A Landau-level droplet of eight spin-polarized fermions at L = 68 with Gaussian repulsion: bounds from smaller clusters

Eight spin-polarized fermions in the plane are restricted to one Landau level, with orbitals of angular momentum 0, 1, 2, … and total angular momentum L = 68, which leaves 9,749 states. A pair of relative angular momentum m (odd) has the energy V_m = (1/2)^m, as for a Gaussian potential in the lowest level. Bound the least interaction energy E.

Bounds are rounded outwards (lower ones down, upper ones up), the certificate's constant down, and the first term of each S(x) up. Gaps come from the printed numbers.

The energy is Σ V_m n_m, where n_m ≥ 0 is the mean number of pairs with that m, so conditions on the n_m bound it from below. The m of the 28 pairs sum to 8/2 times the part of L that isn't in the centre of mass, so Σ m n_m ≤ 8·68/2 = 272, a mean m ≤ 68/7. The optimum, on the convex hull of V_m, is n₉ = 18 and n₁₁ = 10, with V₉ = 1/512 and V₁₁ = 1/2048, so E ≥ 18·(1/512) + 10·(1/2048) → 0.04.

The guiding-centre structure factor at wave number √x is a mean square. Averaged over directions, that says S(x) = 4 exp(x/2) + Σ n_m L_m(x) ≥ 0, with Laguerre's L_m. With the first term rounded up, that optimum has S(0.4) ≈ 4.89 + 18·(−0.492) + 10·(−0.445) ≈ −8.4. Imposing it at 19 points up to x = 5 gives 0.89, at n₃ ≈ 4.05, n₅ ≈ 12.32, n₁₅ ≈ 8.47, n₁₇ ≈ 0.266 and n₂₃ ≈ 2.90 (rounded afterwards). The rounded certificate is V_m ≥ 0.199 − 0.0102 m + 0.285 L_m(0.4) + 0.0535 L_m(1) + 0.0223 L_m(1.2) for m = 1, 3, …, 67, so E ≥ 28·0.199 − 0.0102·272 − 0.285·4.89 − 0.0535·6.6 − 0.0223·7.29 ≥ 0.88. The unrounded certificate, which isn't printed, proves the stronger 0.89.

Clusters give another bound. Let e_k(M) be the least energy of k particles with angular momentum M. Any k of the eight have the same energy per pair as the whole, and a mean internal M ≤ 68(k − 1)/7, so the lower convex hull of e_k over all M ≤ 68 bounds that energy. Only M near the mean are listed, but the hull also takes in the others, bounded by diagonalization or by the hull for k − 1.
k = 3, mean M ≤ 136/7: for M = 15 to 24, e₃ ≥ 0.0354, 0.0354, 0.0354, 0.0145, 0.0145, 0.0145, 0.0058, 0.0058, 0.0058, 0.0023. The hull rests on M = 18 and 21, so E ≥ (28/3)·[(11/21)·0.0145 + (10/21)·0.0058] ≥ 0.09.
k = 4, mean M ≤ 204/7: for M = 25 to 34, e₄ ≥ 0.1768, 0.0975, 0.0975, 0.0971, 0.0971, 0.0526, 0.0526, 0.0519, 0.0519, 0.0291. The hull rests on M = 26 and 30, so E ≥ (28/6)·[(3/14)·0.0975 + (11/14)·0.0526] ≥ 0.29.

From above, the best single configuration, in the orbitals 0, 1, 2, 11, 12, 13, 14, 15, has n₁, n₃, …, n₁₅ ≈ 3.19, 4.18, 3.83, 3.61, 3.10, 2.64, 1.55, 0.70 and, from all its unrounded n_m, E ≤ 2.28. Diagonalization gives 1.25, 6.48, 3.58, 2.74, 2.65, 2.46, 2.00, 1.56 and E ≤ 1.58.
bound | largest matrix | E ≥ | gap/1.58 | time
pairs | 1 | 0.04 | 97% | –
pairs and S(x) | 1 | 0.89 | 44% | 90 ms
k = 3 | 48 | 0.09 | 94% | 20 ms
k = 4 | 411 | 0.29 | 82% | 0.2 s

For L = 65 to 70, the best of these methods, rerun at each L, put E in [1.01, 1.72], [0.97, 1.62], [0.93, 1.62], [0.89, 1.58], [0.85, 1.52], [0.80, 1.34].